Weighted clusters for the spin-1/2 Heisenberg model in a field on a bond-depleted simple cubic lattice, J = (1, 1, 1, 1), h = 3.5

Spins 1/2 sit on an infinite simple cubic lattice with 2/9 of its bonds removed. Its 3D cell has six sites (A1 to A4, B1, B2), and A2(−1,0,0) is A2 shifted by (−1,0,0) cells. Each cell's 14 bonds form four symmetry classes:
class 1, J₁ = 1: A1–A2, A1–A2(−1,0,0), A3–A4, A3–A4(1,0,0) (making chains)
class 2, J₂ = 1: A1–B1(0,0,1), A2–B1, A3–B2(0,0,−1), A4–B2 (making three-site paths)
class 3, J₃ = 1: A1–A3(0,1,1), A2–A4 (making dimers)
class 4, J₄ = 1: A1–B2, A2–B2(1,1,0), A3–B1, A4–B1(−1,−1,0) (making three-site paths)
H = Σ J Sᵢ·Sⱼ − h Σ Sᶻᵢ counts each bond once, with h = 3.5 and ħ = 1. Bound the ground-state energy per site, e.

Bounds are rounded outwards (lower ones down, upper ones up), and the levels in the term-by-term sum down. Unless stated otherwise, gaps and percentages come from the printed numbers.

Let c₁, c₂, c₃, c₄ be the means of ⟨S·S⟩ over each class and m(A), m(B) those of ⟨Sᶻ⟩ over each letter's sites. Then e = (2/3)c₁ + (2/3)c₂ + (1/3)c₃ + (2/3)c₄ − (7/3)m(A) − (7/6)m(B). Let each bond take the field 0.7 |J| from an A site and 0.875 |J| from a B site. One bond splits by its total Sᶻ, with levels −0.75, 0.25, −0.45, 0.95 in classes 1 and 3; −0.25 ± √(0.5² + 0.0875²), −0.5375, 1.0375 in classes 2 and 4. Term by term, e ≥ −0.75 − (4/3) × 0.7576 > −1.7602.

Any state bounds e from above. These repeat a unit along the given cell vectors, perhaps with commuting or disjoint gates on top, so that interval arithmetic can evaluate them on the infinite lattice.
optimized unit | repeated by | e ≤
twelve unentangled spins | (1,1,1) (1,0,0) (0,1,−1) | −1.2449
twelve spins with 28 commuting gates exp(−iθSᶻSᶻ), one a bond, in local axes | (1,1,1) (1,0,0) (0,1,−1) | −1.2732
one 14-site and one 10-site cluster | (2,0,0) (0,1,1) (0,1,−1) | −1.2626
two 12-site clusters joined by six 4-site gates | (2,0,0) (1,1,1) (1,−1,1) | −1.2740

For Anderson's cluster bound, spread one cell's total couplings, 4 for c₁, 4 for c₂, 2 for c₃, 4 for c₄, −14 for m(A) and −7 for m(B), over the matching terms in a cluster, to make an operator W. Averaged over its symmetry copies, ⟨W⟩ = 6e in the ground state, so e ≥ λ/6 for its lowest eigenvalue λ. The weights can be tuned, and other terms added with weights that cancel over equivalent places, since neither changes that average. These are six of 50 clusters tried with tuned weights, each the best trade-off of bound and simplicity in its size range, except V, picked as a weaker contrast:
I, A1 with four of its five neighbours and one further site: A1, A2(−1,0,0), A2, A3(0,1,1), B1(0,0,1), A4(1,1,1)
II, A1 with its five neighbours and two further sites: A1, A2(−1,0,0), A2, A3(0,1,1), B1(0,0,1), B2, A3(0,0,1), A4(1,1,1)
III, A1 with its five neighbours and four further sites: A1, A2(−1,0,0), A2, A3(0,1,1), B1(0,0,1), B2, A3(0,0,1), A4, A4(1,1,1), A1(1,0,0)
IV, a class-3 bond with its eight neighbours and two further sites: A1, A3(0,1,1), A2(−1,0,0), A4(1,1,1), B1(0,0,1), B2(0,1,0), A2, A4(0,1,1), B2, B1(0,1,1), A1(0,1,0), A3(0,0,1)
V, a hexagon with six of its 14 neighbours: A1, B2, A4, A3(−1,0,0), B1(−1,0,0), A2(−1,0,0), A2, A4(−1,0,0), A3(0,0,1), A1(−1,0,−1), B1(0,0,1), B2(−1,0,−1)
VI, a class-3 bond with its eight neighbours and four further sites: A1, A3(0,1,1), A2(−1,0,0), A4(1,1,1), B1(0,0,1), B2(0,1,0), A2, A4(0,1,1), B2, B1(0,1,1), A1(0,1,0), A3(0,0,1), A4, A2(0,1,1)

The table has certified lower bounds on e, with the number of free weights in brackets. The gap is from a row's best bound to the best trial state's energy, relative to that energy's magnitude, 1.2740.
cluster | sites | bonds by class | equal weights | tuned weights | added pair terms | added three-site terms | gap | seconds
I | 6 | 3+1+1+1 | −1.6650 | −1.3690 (6) | −1.3673 (12) | −1.3671 (20) | 7.3% | 0.3
II | 8 | 3+2+1+3 | −1.6039 | −1.3391 (11) | −1.3347 (25) | −1.3344 (46) | 4.7% | 0.9
III | 10 | 4+3+2+3 | −1.4863 | −1.3311 (16) | −1.3265 (44) | −1.3261 (98) | 4.1% | 6
IV | 12 | 4+4+1+6 | −1.5617 | −1.3223 (8) | −1.3199 (18) | −1.3196 (31) | 3.6% | 5
V | 12 | 4+6+2+4 | −1.4358 | −1.3397 (8) | −1.3378 (18) | −1.3375 (31) | 5.0% | 4
VI | 14 | 4+6+3+6 | −1.4751 | −1.3180 (11) | −1.3144 (27) | not run | 3.2% | 21
On VI, tuned weights close 78% of the gap from −1.4751 and added pair terms 1.8%. The 10 sites of III beat the 12 of V by 0.0114.

Number the sites of IV from 1 to 12. Each row's terms share its weight evenly.
for | terms | equal weight | mean in a ground state of that W | tuned weight
c₁ | 1–3, 2–4 | 2 | −0.062 | 2.1
c₁ | 1–7, 2–8 | 2 | −0.045 | 1.9
c₂ | 1–5, 2–6 | 2 | −0.074 | 3.5
c₂ | 9–12, 10–11 | 2 | 0.245 | 0.5
c₃ | 1–2 | 2 | −0.660 | 2
c₄ | 1–9, 2–10 | 4/3 | −0.029 | 1.6
c₄ | 3–6, 4–5 | 4/3 | 0.220 | 1.3
c₄ | 5–12, 6–11 | 4/3 | 0.238 | 1.1
m(A) | 1, 2 | −3.5 | 0.045 | −9.7
m(A) | 3, 4 | −3.5 | 0.487 | −2.2
m(A) | 7, 8 | −3.5 | 0.491 | −1.1
m(A) | 11, 12 | −3.5 | 0.499 | −1
m(B) | 5, 6 | −3.5 | 0.483 | −5.4
m(B) | 9, 10 | −3.5 | 0.495 | −1.6
Equal weights let m(A) be 0.045 on site 1 but 0.499 on the equivalent site 11. Tuning gives these two terms the weights −4.9 and −0.50, and both means become 0.282 in a mixture of the tuned W's lowest states. For total Sᶻ = 2, 3, 4, 5, 6, W's lowest levels are −7.8147, −7.9328, −7.9346, −7.7569, −7.0000, and no other sector goes below the least of them. With these rounded weights, interval Cholesky factorization proves W ≥ −7.9346, so e ≥ −1.3225. The table's −1.3223 comes from a separate certificate, with the weights tuned to seven decimals.

That optimum still tells apart operators that the lattice makes equivalent. Added terms equalize the sets (a) and (b) in turn, each the best of up to four tried, using two of the ten further free weights.
set | added terms | mean just before its turn | weight
(a) | SˣSˣ + SʸSʸ on 1–6, 2–5 | 0.128 | −1.02
(a) | SˣSˣ + SʸSʸ on 7–9, 8–10 | 0.149 | 1.02
(b) | Sᶻ₁Sᶻ₆, Sᶻ₂Sᶻ₅ | 0.097 | −0.42
(b) | Sᶻ₇Sᶻ₉, Sᶻ₈Sᶻ₁₀ | 0.104 | 0.42
The 14 earlier weights are now 1.9, 2.1, 3.81, 0.19, 2, 1.71, 1.07, 1.22, −10.1, −1.85, −1.2, −0.85, −5.95, −1.05. With this rounding, W ≥ −7.9225, so e ≥ −1.3205, a gain of 0.002. With unrounded weights, the two steps bring 84% and 16% of the gain. The table's −1.3199 comes from a separate certificate, with all 18 free weights tuned to seven decimals.

The best lower bound is the table's entry for VI with added pair terms, whose certificate isn't printed. So −1.3144 ≤ e ≤ −1.2740, which is 0.0291 to 0.0695 below the unentangled state's −1.2449. Diagonalizing 12 sites with periods (2,0,0) (1,1,0) (1,0,1) gives an uncertified −1.2083, which the upper bound rules out for the infinite lattice.
uncertified mean | optimum of cluster VI | best trial state | difference × coefficient in e
c₁ | −0.1620 | −0.0689 | 0.0621
c₂ | −0.0703 | −0.0216 | 0.0325
c₃ | −0.1362 | −0.0860 | 0.0167
c₄ | −0.0563 | −0.0218 | 0.0230
m(A) | 0.2739 | 0.3097 | −0.0835
m(B) | 0.3750 | 0.3839 | −0.0104
The last column adds up to 0.0404, which is cluster VI's gap.

Retuning cluster IV, without added terms, at other values of h gives these bounds, beside some of its uncertified means:
h | e ≥ | m(A) | m(B)
0.5 | −0.8323 | 0.02 | 0.03
1.5 | −0.9031 | 0.09 | 0.16
2.5 | −1.0648 | 0.17 | 0.28
4.5 | −1.6861 | 0.40 | 0.45
5.5 | −2.1667 | 0.50 | 0.50
7.5 | −3.1667 | 0.50 | 0.50
Used as a trial state at another h, the original ground state has energy e + (−(2/3)m(A) − (1/3)m(B))(h − 3.5), which can't be below that row's bound. Since e ≤ −1.2740, h = 4.5 gives (2/3)m(A) + (1/3)m(B) ≤ (−1.6861 + 1.2740)/(−1) ≤ 0.413 and h = 2.5 gives (2/3)m(A) + (1/3)m(B) ≥ (−1.0648 + 1.2740)/1 ≥ 0.209.